A sum of squares for the Hubbard model on an open ladder of three rungs

The operator cᵢσ removes an electron of spin σ, with nᵢσ = c†ᵢσcᵢσ and nᵢ = nᵢ↑ + nᵢ↓. Summing over both spins, over all sites and over the bonds 1–2, 1–3, 2–4, 3–4, 3–5, 4–6, 5–6, H = −Σ t(c†ᵢσcⱼσ + h.c.) + Σ U nᵢ↑nᵢ↓. There are N particles. Enclose the lowest eigenvalue E₀ for
  t = 1; U = 2; N = 6

Bounds are rounded outwards (lower ones down, upper ones up). Percentages come from the rounded numbers as printed.

The aim is to write the energy as a constant plus squares A†A, whose means cannot be negative. H is unchanged by complex conjugation, ↑ ↔ ↓ and the site permutations (1 5)(2 6) and (1 2)(3 4)(5 6). Average the ground state over the group that these generate, and write ≃ between operators that then have equal means. Then H ≃ −8c†₁↑c₂↑ − 16c†₁↑c₃↑ − 4c†₃↑c₄↑ + 8n₁↑n₁↓ + 4n₃↑n₃↓. Take
  A₁ = 2c₁↑ − 2c₂↑ − 7c₃↑ + 8c₄↑ + 8c₅↑ − 8c₆↑ − 2n₁↓c₁↑
    A₁†A₁ = 4n₁↑ + 4n₂↑ + 49n₃↑ + 64n₄↑ + 64n₅↑ + 64n₆↑ − 4n₁↑n₁↓ − (4c†₁↑c₂↑ + 14c†₁↑c₃↑ − 16c†₁↑c₄↑ − 16c†₁↑c₅↑ + 16c†₁↑c₆↑ − 14c†₂↑c₃↑ + 16c†₂↑c₄↑ + 16c†₂↑c₅↑ − 16c†₂↑c₆↑ + 56c†₃↑c₄↑ + 56c†₃↑c₅↑ − 56c†₃↑c₆↑ − 64c†₄↑c₅↑ + 64c†₄↑c₆↑ + 64c†₅↑c₆↑ − 4n₁↓c†₁↑c₂↑ − 14n₁↓c†₁↑c₃↑ + 16n₁↓c†₁↑c₄↑ + 16n₁↓c†₁↑c₅↑ − 16n₁↓c†₁↑c₆↑ + h.c.) ≃ 136n₁↑ + 113n₃↑ − 136c†₁↑c₂↑ − 300c†₁↑c₃↑ + 300c†₁↑c₄↑ + 64c†₁↑c₅↑ − 64c†₁↑c₆↑ − 112c†₃↑c₄↑ − 4n₁↑n₁↓ + 8n₁↑c†₁↓c₂↓ + 28n₁↑c†₁↓c₃↓ − 32n₁↑c†₁↓c₄↓ − 32n₁↑c†₁↓c₅↓ + 32n₁↑c†₁↓c₆↓
  A₂ = c†₄↑ − n₄↓c†₄↑
    A₂†A₂ = 1 − n₄↑ − n₄↓ + n₄↑n₄↓ ≃ 1 − 2n₃↑ + n₃↑n₃↓
  A₃ = 6c†₁↑ + 14c†₂↑ + 3c†₃↑ + 9c†₄↑ − 2c†₅↑ + 2c†₆↑ − 4n₂↓c†₂↑
    A₃†A₃ = 330 − 36n₁↑ − 196n₂↑ − 96n₂↓ − 9n₃↑ − 81n₄↑ − 4n₅↑ − 4n₆↑ + 96n₂↑n₂↓ − (84c†₁↑c₂↑ + 18c†₁↑c₃↑ + 54c†₁↑c₄↑ − 12c†₁↑c₅↑ + 12c†₁↑c₆↑ + 42c†₂↑c₃↑ + 126c†₂↑c₄↑ − 28c†₂↑c₅↑ + 28c†₂↑c₆↑ + 27c†₃↑c₄↑ − 6c†₃↑c₅↑ + 6c†₃↑c₆↑ − 18c†₄↑c₅↑ + 18c†₄↑c₆↑ − 4c†₅↑c₆↑ − 24n₂↓c†₁↑c₂↑ − 12n₂↓c†₂↑c₃↑ − 36n₂↓c†₂↑c₄↑ + 8n₂↓c†₂↑c₅↑ − 8n₂↓c†₂↑c₆↑ + h.c.) ≃ 330 − 336n₁↑ − 90n₃↑ − 160c†₁↑c₂↑ − 312c†₁↑c₃↑ − 168c†₁↑c₄↑ − 32c†₁↑c₅↑ + 32c†₁↑c₆↑ − 54c†₃↑c₄↑ + 96n₁↑n₁↓ + 48n₁↑c†₁↓c₂↓ + 72n₁↑c†₁↓c₃↓ + 24n₁↑c†₁↓c₄↓ + 16n₁↑c†₁↓c₅↓ − 16n₁↑c†₁↓c₆↓
  A₄ = 2n₆↑ − 3c†₆↑c₄↑ − 2c†₆↑c₅↑ + 8n₆↑n₆↓
    A₄†A₄ = 9n₄↑ + 4n₅↑ + 4n₆↑ − 9n₄↑n₆↑ − 4n₅↑n₆↑ + 96n₆↑n₆↓ + (6c†₄↑c₅↑ − 6c†₄↑c₆↑ − 4c†₅↑c₆↑ − 6n₆↑c†₄↑c₅↑ − 24n₆↓c†₄↑c₆↑ − 16n₆↓c†₅↑c₆↑ + h.c.) ≃ 8n₁↑ + 9n₃↑ − 8c†₁↑c₂↑ − 12c†₁↑c₃↑ + 12c†₁↑c₄↑ + 96n₁↑n₁↓ − 4n₁↑n₂↑ − 9n₁↑n₃↑ − 32n₁↑c†₁↓c₂↓ − 48n₁↑c†₁↓c₃↓ − 12n₁↑c†₂↑c₃↑
  (Σn − 6) ≃ −6 + 8n₁↑ + 4n₃↑, whose mean is 0
Let W = A₁†A₁ + 108A₂†A₂ + 2A₃†A₃ + 3A₄†A₄ + 64(Σn − 6), and compare it with the energy term by term:
operator | coefficient in W | in 60H
c†₁↑c₂↑ | −136 + 2·(−160) + 3·(−8) = −480 | −480
c†₁↑c₃↑ | −300 + 2·(−312) + 3·(−12) = −960 | −960
c†₃↑c₄↑ | −112 + 2·(−54) = −220 | −240
n₁↑n₁↓ | −4 + 2·96 + 3·96 = 476 | 480
n₃↑n₃↓ | 108 | 240
n₁↑ | 136 + 2·(−336) + 3·8 + 64·8 = 0 | 0
c†₁↑c₄↑ | 300 + 2·(−168) + 3·12 = 0 | 0
c†₁↑c₆↑ | −64 + 2·32 = 0 | 0
c†₁↑c₅↑ | 64 + 2·(−32) = 0 | 0
n₁↑c†₁↓c₂↓ | 8 + 2·48 + 3·(−32) = 8 | 0
n₃↑ | 113 + 108·(−2) + 2·(−90) + 3·9 + 64·4 = 0 | 0
n₁↑c†₁↓c₃↓ | 28 + 2·72 + 3·(−48) = 28 | 0
n₁↑c†₁↓c₄↓ | −32 + 2·24 = 16 | 0
n₁↑c†₁↓c₅↓ | −32 + 2·16 = 0 | 0
n₁↑c†₁↓c₆↓ | 32 + 2·(−16) = 0 | 0
n₁↑n₃↑ | 3·(−9) = −27 | 0
n₁↑c†₂↑c₃↑ | 3·(−12) = −36 | 0
n₁↑n₂↑ | 3·(−4) = −12 | 0
1 | 108 + 2·330 + 64·(−6) = 384 | 0
So 60H ≃ W − 384 − 20c†₃↑c₄↑ + 4n₁↑n₁↓ + 12n₁↑n₂↑ + 27n₁↑n₃↑ + 132n₃↑n₃↓ − 8n₁↑c†₁↓c₂↓ − 28n₁↑c†₁↓c₃↓ − 16n₁↑c†₁↓c₄↓ + 36n₁↑c†₂↑c₃↑. As ⟨W⟩ ≥ 0 and products of n's have means in [0, 1] and the other terms in [−½, ½], E₀ ≥ (−384 − 10 − 4 − 14 − 8 − 18)/60 = −73/10 = −7.3.

For an upper bound, fill the orthogonal orbitals (−2, 2, −3, 3, −2, 2), (−1, −1, 0, 0, 1, 1) and (2, 2, 3, 3, 2, 2) with both spins. Then γᵢⱼ = ⟨c†ᵢcⱼ⟩ for one spin is the sum of vᵢvⱼ/|v|² over the orbitals v, so γ₁₁ = γ₂₂ = γ₅₅ = γ₆₆ = 33/68, γ₃₃ = γ₄₄ = 9/17, γ₁₂ = γ₅₆ = 1/4, γ₁₃ = γ₂₄ = γ₃₅ = γ₄₆ = 6/17, γ₃₄ = 0. By Wick's theorem, ⟨nᵢnⱼ⟩ = γᵢᵢγⱼⱼ − γᵢⱼ², without the last term for opposite spins, so ⟨n₁↑n₁↓⟩ = ⟨n₂↑n₂↓⟩ = ⟨n₅↑n₅↓⟩ = ⟨n₆↑n₆↓⟩ = 1089/4624, ⟨n₃↑n₃↓⟩ = ⟨n₄↑n₄↓⟩ = 81/289. This gives −8·(1/4) − 16·(6/17) = −130/17 from the hopping and 8·(1089/4624) + 4·(81/289) = 1737/578 from the interaction. So ⟨H⟩ = −2683/578 ≤ −4.6418.

Hence −7.3 ≤ E₀ ≤ −4.6418, a gap of 35% of the energy that the trial state gains by hopping (7.647). Numerically (uncertified) E₀ ≈ −5.1592, so the lower bound has 81% of the slack.